Critical couplings of the well e^(−r) + e^(−3r), from Birman–Schwinger traces

In the continuum in three dimensions, H = −∇² − g v(r) (ħ = 1, mass ½), with v(r) = e^(−r) + e^(−3r). Bound states with ℓ = 0 appear at couplings g₁ < g₂ < …. Bound the first two from the sums Tₙ = Σⱼ gⱼ⁻ⁿ, then repeat for v multiplied by e^(−r) and for v multiplied by r.

Bounds are rounded outwards (lower ones down, upper ones up). Percentages come from the printed numbers.

At zero energy the reduced radial function obeys f″ = −g v f. Starting from f(∞) = 1, it is regular when the Jost function D(g) = f(0) vanishes. In f = Σ(−g)ⁿfₙ, with f₀ = 1, each fₙ₊₁ is v fₙ integrated twice from infinity. With D = Σ(−g)ⁿdₙ:

v f₀ = e^(−r) + e^(−3r)
f₁ = e^(−r) + e^(−3r)/9
d₁ = 1 + 1/9 = 10/9 ≈ 1.111111
v f₁ = e^(−2r) + 10e^(−4r)/9 + e^(−6r)/9
f₂ = e^(−2r)/4 + 5e^(−4r)/72 + e^(−6r)/324
d₂ = 1/4 + 5/72 + 1/324 = 209/648 ≈ 0.3225309
v f₂ = e^(−3r)/4 + 23e^(−5r)/72 + 47e^(−7r)/648 + e^(−9r)/324
f₃ = e^(−3r)/36 + 23e^(−5r)/1800 + 47e^(−7r)/31752 + e^(−9r)/26244
d₃ = 1/36 + 23/1800 + 47/31752 + 1/26244 = 1352629/32148900 ≈ 0.04207388
v f₃ = e^(−4r)/36 + 73e^(−6r)/1800 + 5659e^(−8r)/396900 + 3905e^(−10r)/2571912 + e^(−12r)/26244
f₄ = e^(−4r)/576 + 73e^(−6r)/64800 + 5659e^(−8r)/25401600 + 781e^(−10r)/51438240 + e^(−12r)/3779136
d₄ = 1/576 + 73/64800 + 5659/25401600 + 781/51438240 + 1/3779136 ≈ 0.003100883
d₅ ≈ 0.0001465835, d₆ ≈ 4.817922×10⁻⁶

Decimals are shown rounded, and later steps use unrounded values. D is the determinant Π(1 − g/gⱼ) of a positive kernel, so T₁ = d₁, T₂ = d₁T₁ − 2d₂, and so on by Newton's identities:

T₂ = 100/81 − 209/324 = 191/324 ≈ 0.5895062
T₃ = 955/1458 − 1045/2916 + 1352629/10716300 = 1132876/2679075 ≈ 0.4228609
T₄ ≈ 0.4698454 − 0.1901339 + 0.04674876 − 0.01240353 ≈ 0.3140567
T₅ ≈ 0.2346565, T₆ ≈ 0.1755339

Positivity means Tₙ^(−1/n) < g₁ < Tₙ₋₁/Tₙ. By Bonferroni's inequalities, the first zero of D cut off at order n is a lower bound for odd n and an upper one for even n. A validated node count gives 1.33642698 < g₁ < 1.33642699, and brackets give each printed bound's relative error, from the middle of that interval.

n | Tₙ^(−1/n) | Tₙ₋₁/Tₙ | zero at order n
1 | 0.90 (33%) | none | 0.90 (33%)
2 | 1.302 (2.6%) | 1.89 (41%) | none
3 | 1.3322 (0.32%) | 1.395 (4.4%) | 1.316 (1.5%)
4 | 1.33582 (0.045%) | 1.347 (0.79%) | 1.3378 (0.10%)
5 | 1.336329 (0.0073%) | 1.3384 (0.15%) | 1.336367 (0.0045%)
6 | 1.336410 (0.0013%) | 1.33682 (0.029%) | 1.3364290 (0.00015%)

Four traces also define a 2×2 Ritz problem, (T₁ − gT₂)(T₃ − gT₄) = (T₂ − gT₃)², or g² − 15.75345g + 19.33412 = 0. Its roots G₁ ≈ 1.34154 and G₂ ≈ 14.412 give g₁ ≤ 1.3416, 2.0 times closer than T₃/T₄, and g₂ ≤ 14.42. Taking G₂⁻⁴ ≈ 0.0000232 out of T₄ raises that trace's bound from 1.335820 to g₁ ≥ 1.335844, which removes 4.0% of its error. Taking G₁⁻² ≈ 0.55564 out of T₂ gives g₂ ≥ 5.43, which is 17% below the node count's g₂ ≈ 6.5219.

For v multiplied by e^(−r):
v f₀ = e^(−2r) + e^(−4r)
f₁ = e^(−2r)/4 + e^(−4r)/16
d₁ = 1/4 + 1/16 = 5/16 = 0.3125
v f₁ = e^(−4r)/4 + 5e^(−6r)/16 + e^(−8r)/16
f₂ = e^(−4r)/64 + 5e^(−6r)/576 + e^(−8r)/1024
d₂ = 1/64 + 5/576 + 1/1024 = 233/9216 ≈ 0.02528212
v f₂ = e^(−6r)/64 + 7e^(−8r)/288 + 89e^(−10r)/9216 + e^(−12r)/1024
f₃ = e^(−6r)/2304 + 7e^(−8r)/18432 + 89e^(−10r)/921600 + e^(−12r)/147456
d₃ = 1/2304 + 7/18432 + 89/921600 + 1/147456 = 1127/1228800 ≈ 0.0009171549
d₄ ≈ 0.00001878146
T₂ = 25/256 − 233/4608 = 217/4608 ≈ 0.04709201
T₃ = 1085/73728 − 1165/147456 + 1127/409600 = 2939/307200 ≈ 0.009567057
T₄ = 2939/983040 − 50561/42467328 + 1127/3932160 − 1563293/20808990720 ≈ 0.002010605
Then g² − 56.35221g + 244.7188 = 0, so 4.7225 ≤ g₁ ≤ 4.742 and, from T₂, 19.5 ≤ g₂ ≤ 51.7.

For v multiplied by r:
v f₀ = r e^(−r) + r e^(−3r)
f₁ = (2 + r)e^(−r) + (2/27 + r/9)e^(−3r)
d₁ = 2 + 2/27 = 56/27 ≈ 2.074074
v f₁ = (2r + r²)e^(−2r) + (56r/27 + 10r²/9)e^(−4r) + (2r/27 + r²/9)e^(−6r)
f₂ = (7/8 + r + r²/4)e^(−2r) + (157/1728 + 43r/216 + 5r²/72)e^(−4r) + (7/5832 + r/243 + r²/324)e^(−6r)
d₂ = 7/8 + 157/1728 + 7/5832 = 45119/46656 ≈ 0.9670568
d₃ ≈ 0.1941548, d₄ ≈ 0.02159455
T₂ = 3136/729 − 45119/23328 = 6137/2592 ≈ 2.367670
T₃ = 42959/8748 − 315833/157464 + 130063274334893/223298222175000 ≈ 3.487440
T₄ ≈ 7.233208 − 2.289671 + 0.4026915 − 0.08637819 ≈ 5.259850
Then g² − 9.103075g + 5.585473 = 0, so 0.66032 ≤ g₁ ≤ 0.6617 and, from T₂, 3.45 ≤ g₂ ≤ 8.45.

In these two cases node counts give g₁ ≈ 4.7245 and 0.66044, and g₂ ≈ 23.441 and 4.0524, so g₂/g₁ goes from 4.88 to 4.96 and 6.14. Bargmann's 1/T₁ now falls short of g₁ by 32% and 27%, and T₂^(−1/2) by 2.5% and 1.6%.